A spin-4 Bose gas with collision energies 6, 4, 5, 0, 6: bounds for all particle numbers

N bosons of spin f = 4 share one spatial mode, so each has 9 states. With n_F the number of pairs of total spin F = 0, 2, 4, 6, 8,
H = 6 n₀ + 4 n₂ + 5 n₄ + 6 n₈.
Bound the ground-state energy E_N for every N, and the energy per pair e = lim 2E_N/N².

Bounds are rounded outwards (lower ones down, upper ones up). Gaps and percentages come from the printed numbers, and pair fractions are rounded to sum to 1.

The energy per pair is linear in the fractions x_F of pairs with each F, and any condensate bounds it from above. In one Zeeman state the x_F are squared Clebsch–Gordan coefficients, and the energies are about 6 for |4⟩, 3.2 for |3⟩, 4.158 for |2⟩, 4.115 for |1⟩ and 4.337 for |0⟩. The lowest has x = (0, 0, 0, 7/15, 8/15). Among all superpositions of two Zeeman states, the following have the two lowest interior minima. The state √p |3⟩ + √(1 − p) |−2⟩ has (16/5) p² + (2973/715) (1 − p)² + (9008/2145) p(1 − p), which is at most 2.817 at p = 0.652. The state √p |3⟩ + √(1 − p) |−1⟩ has at most (16/5) p² + 4.1146 (1 − p)² + (604/143) p(1 − p), which is at most 2.817 at p = 0.648. Varying all 9 amplitudes gives e ≤ 2.797, with x ≈ (0, 0.1365, 0.0370, 0.4822, 0.3443).

For k = 1, …, 8, the rank-k multipole's square, N + 2 Σ R_k(F) n_F with the 6j symbol R_k(F) = 9{4 4 F; 4 4 k}, isn't negative. So G_k = Σ R_k(F) x_F ≥ −1/(N − 1), which tends to 0. Minimizing over the x_F under such conditions bounds e from below. Start from e ≥ 0 at x₆ = 1, and each time impose the violated one that gains most. Bounds come from the unrounded minima.
1. G₂ = (1540 x₀ + 883 x₂ − 230 x₄ − 791 x₆ + 784 x₈)/1540 is −0.514 there. Imposing G₂ ≥ 0 gives e ≥ 1.890, at x₂ ≈ 0.473 and x₆ ≈ 0.527. In its place, G₃ (which was −0.15) would give 1.229.
2. G₃ = (−770 x₀ − 167 x₂ + 365 x₄ − 119 x₆ + 196 x₈)/770 is −0.184 there. Imposing G₃ ≥ 0 gives e ≥ 2.769, at x₂ ≈ 0.103, x₆ ≈ 0.504 and x₈ ≈ 0.393. In its place, G₁ (which was −0.38) would give 2.415 and G₆ (which was −0.13) would give 1.921.
All 8 now hold. As Σ x_F = 1,
6 x₀ + 4 x₂ + 5 x₄ + 6 x₈ = 4418/1595 + (344/87) G₂ + (416/87) G₃ + (6472/1595) x₀ + (241/435) x₄,
so for every N, (4418/1595) N(N − 1) − (760/87) N ≤ 2E_N ≤ 2.797 N(N − 1).

Unrounded, the best condensate has G₁ ≈ 0.17, G₂ ≈ 0.00031, G₃ ≈ 0.0011, G₄ ≈ 0.18, G₅ ≈ 0.26, G₆ ≈ 0.047, G₇ ≈ 0.075, G₈ ≈ 0.076. With its energy rounded up to 2.797, the excess of 0.028 over 2.769 comes from the certificate's terms (multiplier times value in the unrounded state), led by (241/435)·0.0370 for x₄ (73%), (416/87)·0.00107 for G₃ (18%) and (344/87)·0.000314 for G₂ (4%). The other 5% is rounding.

Any q of the bosons have at least the q-particle ground energy, so that energy per pair also bounds e. It can be taken for the plain H, or after subtracting the best multiples of the G_k.
q | levels | e ≥, plain | e ≥, with G_k | gap | time
2 | 5 | 0.000 | 2.769 | 2.7% | <1 ms
3 | 13 | 1.262 | 2.769 | 2.7% | 0.1 s
4 | 33 | 1.740 | 2.769 | 2.7% | 0.2 s
6 | 151 | 2.135 | 2.773 | 2.3% | 0.4 s
8 | 526 | 2.318 | 2.775 | 2.1% | 1 s
Gaps are shares of 173/45 − 2.797, the gain over the mean pair energy. So 2.775 ≤ e ≤ 2.797, with the lower bound from the row q = 8, whose own certificate isn't printed. With the energy capped at that upper bound, the linear program proves that the optimal condensate has x₀ ≤ 0.007 and a spin per boson, √(20 G₁), of 1.62 to 2.34.

At finite N, the bounds on E_N are:
N | ≥ (same certificate) | ≥ (linear program at this N) | ≤ (diagonalization) | ≤ (condensate)
6 | 15.3 | 17.5 | 32.1 | 42.0
8 | 42.6 | 42.6 | 65.0 | 78.4
9 | 60.4 | 60.4 | 85.8 | 100.7
12 | 130.4 | 130.4 | 164.6 | 184.7
16 | 262.5 | 262.5 | 308.5 | 335.7